Barta's bound for the XY model on a 16-site fragment of the simple cubic lattice

For 16 spins 1/2, H = Σ (SᵢˣSⱼˣ + SᵢʸSⱼʸ) over 26 bonds: the path 4–5–…–8, the path 12–13–…–16, 1–2, 1–5, 1–9, 2–3, 2–6, 2–10, 3–7, 3–11, 4–12, 5–13, 6–14, 7–15, 8–16, 9–10, 9–13, 10–11, 10–14, 11–15. Bound the lowest energy E with total Sᶻ = 0, and the step from E to the lowest energy with Sᶻ = 1.

Bounds are rounded outwards (lower ones down, upper ones up) unless marked “about”, and the stars' minima are rounded down. Errors and the step's range come from the printed bounds.

Rotating the sublattice {1,3,4,6,8,10,13,15} by π about z (Marshall) makes every exchange element −1/2, so E ≥ min Hψ/ψ for any ψ > 0 on the 12,870 configurations with 8 spins down. If a counts antiparallel bonds, ψ = 1 has Hψ/ψ = −0.5a. As a is at most 26 and averages 26×2×8×8/(16×15) = 208/15, −13 ≤ E ≤ −6.933.

Take ψ = tᵃ with t = 1.14. Exchanging an antiparallel bond's spins adds −½t^(the change in a) to the diagonal energy. The worst configuration at each a:
a | configurations | down spins of the worst | Hψ/ψ
26 | 2 | {1,3,4,6,8,10,13,15} | −½(2t⁻² + 6t⁻⁴ + 8t⁻⁵ + 10t⁻⁶) ≥ −6.902
24 | 4 | {2,5,7,8,9,11,12,14} | −½(t² + 2t⁻² + 2t⁻³ + 6t⁻⁴ + 6t⁻⁵ + 7t⁻⁶) ≥ −7.024
22 | 26 | {3,5,6,8,9,10,12,15} | −½(1 + 2t⁻¹ + 9t⁻² + 2t⁻³ + 5t⁻⁴ + 2t⁻⁵ + t⁻⁶) ≥ −7.743
21 | 40 | {2,3,5,8,9,11,12,14} | −½(t³ + t + 2 + 3t⁻² + 2t⁻³ + 6t⁻⁴ + 3t⁻⁵ + 3t⁻⁶) ≥ −7.379
20 | 118 | {2,4,6,8,9,11,13,15} | −½(2 + 4t⁻¹ + 14t⁻²) ≥ −8.141
19 | 152 | {1,3,4,6,8,11,13,14} | −½(2t² + 2t + 1 + 3t⁻¹ + 6t⁻² + t⁻³ + 3t⁻⁴ + t⁻⁵) ≥ −8.050
18 | 494 | {1,2,3,4,8,13,14,15} | −½(4t² + 2 + 4t⁻¹ + 8t⁻²) ≥ −8.432
17 | 816 | {1,2,3,4,8,11,13,14} | −½(t³ + t² + t + 6 + 3t⁻¹ + 5t⁻²) ≥ −8.201
16 | 1354 | {5…12} | −½(6t² + 2t + 2 + 2t⁻¹ + 4t⁻²) ≥ −8.455
15 | 1888 | {1,5,6,7,9,11,12,15} | −½(t³ + 5t² + 3t + 3 + t⁻¹ + 2t⁻²) ≥ −8.408
14 | 2218 | {4…11} | −½(8t² + 4t + 2) ≥ −8.479
13 | 2144 | {2,4,6…10,12} | −½(t⁴ + t³ + 6t² + 4t + 1) ≥ −8.265
12 | 1638 | {1,3,5,7,9,11,13,15} | −½(4t³ + 8t²) ≥ −8.162
11 | 1056 | {1,2,3,7,8,9,12,13} | −½(3t⁴ + 2t³ + 6t²) ≥ −7.914
10 | 576 | {1,2,3,5,6,7,8,12} | −½(3t⁶ + 2t⁴ + 2t² + 2 + t⁻²) ≥ −7.666
9 | 232 | {1,2,3,5…9} | −½(2t⁶ + 2t⁴ + 3t² + 2t) ≥ −6.974
8 | 92 | {1…8} | −½(4t⁶ + 2t⁴ + 2t²) ≥ −7.379
7 | 8 | {1…5,9,12,13} | −½(t⁶ + t⁴ + 2t³ + 3t²) ≥ −5.373
6 | 12 | {1,2,5,6,9,10,13,14} | −½(2t⁶ + 2t⁵ + 2t⁴) ≥ −5.810
So E ≥ −8.479. Raising t worsens the row a = 14, and lowering it a = 18. Numerically, those values of a hold 14% and 12% of the true state's weight.

For comparison, a star of d bonds with Sᶻ = m has its lowest level at −Δ/4 − ½√((d+1)²/4 + (Δ² − 1)m²) if |m| ≤ (d − 1)/2, where Δ = 0 is the zz coupling. Its polarized states, at Δd/4, lie higher. H is the sum of the stars of 2, 3 and 4 bonds around {1,3,4,6,8,10,13,15}, with the minima −½√(1.5² − 1×0.5²), −4/4 and −½√(2.5² − 1×0.5²), so E ≥ −2×0.708 − 2×1 − 4×1.225 = −8.316.

The eigenvector certifies −7.50781 ≤ E ≤ −7.50780. Barta's and Rayleigh's bounds, each optimized, with parameters counted after symmetry and errors relative to that upper end:
  tᵃ (1 parameter): −8.440 (12%) and −7.356 (2.0%)
  a factor per bond (10 parameters): −8.179 (8.9%) and −7.414 (1.2%)
  + pairs at distance 2 (21 parameters, 0.3 s): −7.827 (4.3%) and −7.490 (0.24%)
  + all pairs (32 parameters, 0.4 s): −7.704 (2.6%) and −7.5033 (0.060%)
Rayleigh's best t is about 1.149, and at its unrounded value Barta's bound is about −8.6.

With 7 spins down, such functions give [−7.55, −7.3704]. So by them alone the step lies between −7.55 + 7.5033 = −0.0467 and −7.3704 + 7.704 = 0.3336, which doesn't even show its sign. That sector's eigenvector certifies [−7.37379, −7.37378], and the two eigenvectors narrow the difference to [0.13401, 0.13403].